Ground state of a quantum tree with seven Dirichlet ends

The wires are AD, CF, GJ, HI, JK, CO, EO, EO, IO of length 1; AB, AC, DE, DG, GH, HO, IO, JO of length 2. On each, the Hamiltonian is −d²/dx². At an end marked O, ψ = 0. At the vertices A to K, ψ is continuous and its outgoing slopes add up to zero. Bound the lowest level λ₁.

Bounds are rounded outwards (lower ones down, upper ones up), and the tabulated energies are rounded up. Gaps come from the printed bounds.

The total length is 25, and cutting AB, CF or JK would isolate a part from O, so rearrangement onto an interval with one free end gives λ₁ ≥ π²/2500 ≥ 0.00394.

The torsion function w solves −w″ = 1. Its vertex values, named after the vertices, obey Σ(own − neighbour's)/ℓ = Σℓ/2, summed over a vertex's wires, of lengths ℓ:

4A − B − C − 2D = 5
−A + B = 2
−A + 5C − 2F = 4
−2A + 4D − E − G = 5
−D + 5E = 4
−2C + 2F = 1
−D + 4G − H − 2J = 5
−G + 4H − 2I = 5
−2H + 5I = 4
−2G + 5J − 2K = 4
−2J + 2K = 1

So (A, B, C, D, E, F, G, H, I, J, K) = (3239, 3891, 1623, 2906, 842, 1786, 2674, 1508, 864, 2326, 2489)/326.

wire | ℓ | w, with x from the first end | maximum | ∫w | ∫w²
AB | 2 | 3239/326 + 2x − x²/2 | 11.936 at B | 22.538 | 254.7
AC | 2 | 3239/326 − 241x/163 − x²/2 | 9.936 at A | 15.581 | 125.5
AD | 1 | 3239/326 − 85x/163 − x²/2 | 9.936 at A | 9.508 | 90.5
CF | 1 | 1623/326 + x − x²/2 | 5.479 at F | 5.312 | 28.2
DE | 2 | 1453/163 − 353x/163 − x²/2 | 8.914 at D | 12.164 | 80.7
DG | 2 | 1453/163 + 105x/163 − x²/2 | 9.122 at x = 105/163 | 17.783 | 158.3
GH | 2 | 1337/163 − 257x/326 − x²/2 | 8.202 at G | 13.495 | 93.2
GJ | 1 | 1337/163 − 185x/326 − x²/2 | 8.202 at G | 7.752 | 60.2
HI | 1 | 754/163 − 481x/326 − x²/2 | 4.626 at H | 3.721 | 14.2
JK | 1 | 1163/163 + x − x²/2 | 7.635 at K | 7.468 | 55.8
CO | 1 | 1623/326 − 730x/163 − x²/2 | 4.979 at C | 2.573 | 8.7
EO | 1 | 421/163 − 679x/326 − x²/2 | 2.583 at E | 1.375 | 2.4
EO | 1 | 421/163 − 679x/326 − x²/2 | 2.583 at E | 1.375 | 2.4
HO | 2 | 754/163 − 214x/163 − x²/2 | 4.626 at H | 5.292 | 17.6
IO | 2 | 432/163 − 53x/163 − x²/2 | 2.650 at I | 3.317 | 6.7
IO | 1 | 432/163 − 701x/326 − x²/2 | 2.650 at I | 1.408 | 2.6
JO | 2 | 1163/163 − 837x/326 − x²/2 | 7.135 at J | 7.802 | 39.0

For a positive function, the least value of −w″/w is a lower bound (Barta), so λ₁ ≥ 1/max w ≥ 0.08378. As a trial state, w gives λ₁ ≤ ∫w/∫w² ≈ 138.5/1041, at most 0.1331.

Grounding one more vertex (ψ = 0 there) gives a lowest level of at most λ₂. The new torsion function peaks at 5.968 for A, 7.136 for B, 9.192 for C, 21/4 for D, 11.00 for E, 10.58 for F, 213/23 for G, 11.26 for H, 11.72 for I, 10.51 for J and 11.12 for K. With D grounded it has A = 13/4, B = 21/4, C = 11/4, E = 4/5, F = 13/4, G = 499/113, H = 389/113, I = 246/113, J = 521/113, K = 1155/226 and peaks at B, so Barta gives λ₂ ≥ 0.190.

With more digits, the energy of w is 138.4637/1040.732 ≈ 0.13304, and its variance is 25/1040.732 − 0.13304² ≈ 0.00632. Temple's bound is 0.13304 − 0.00632/(0.19 − 0.13304), so λ₁ ≥ 0.0220, no better than Barta's 0.08378. Each further step solves −v″ = w and replaces w by v. The table gives its energy and variance, and Temple's bound both with λ₂ ≥ 0.19 and with λ₂ ≥ 0.263, which an exact count of levels proves.

step | upper | variance | lower, with 0.19 | with 0.263 | smaller gap/upper | time so far
1 | 0.1331 | 0.00632 | 0.0220 | 0.0844 | 37% | <1 ms
2 | 0.1256 | 0.000196 | 0.1225 | 0.1241 | 1.2% | 2 ms
3 | 0.12476 | 3.0×10⁻⁵ | 0.12430 | 0.12454 | 0.18% | 5 ms
4 | 0.1246011 | 6.25×10⁻⁶ | 0.124505 | 0.124555 | 0.037% | 8 ms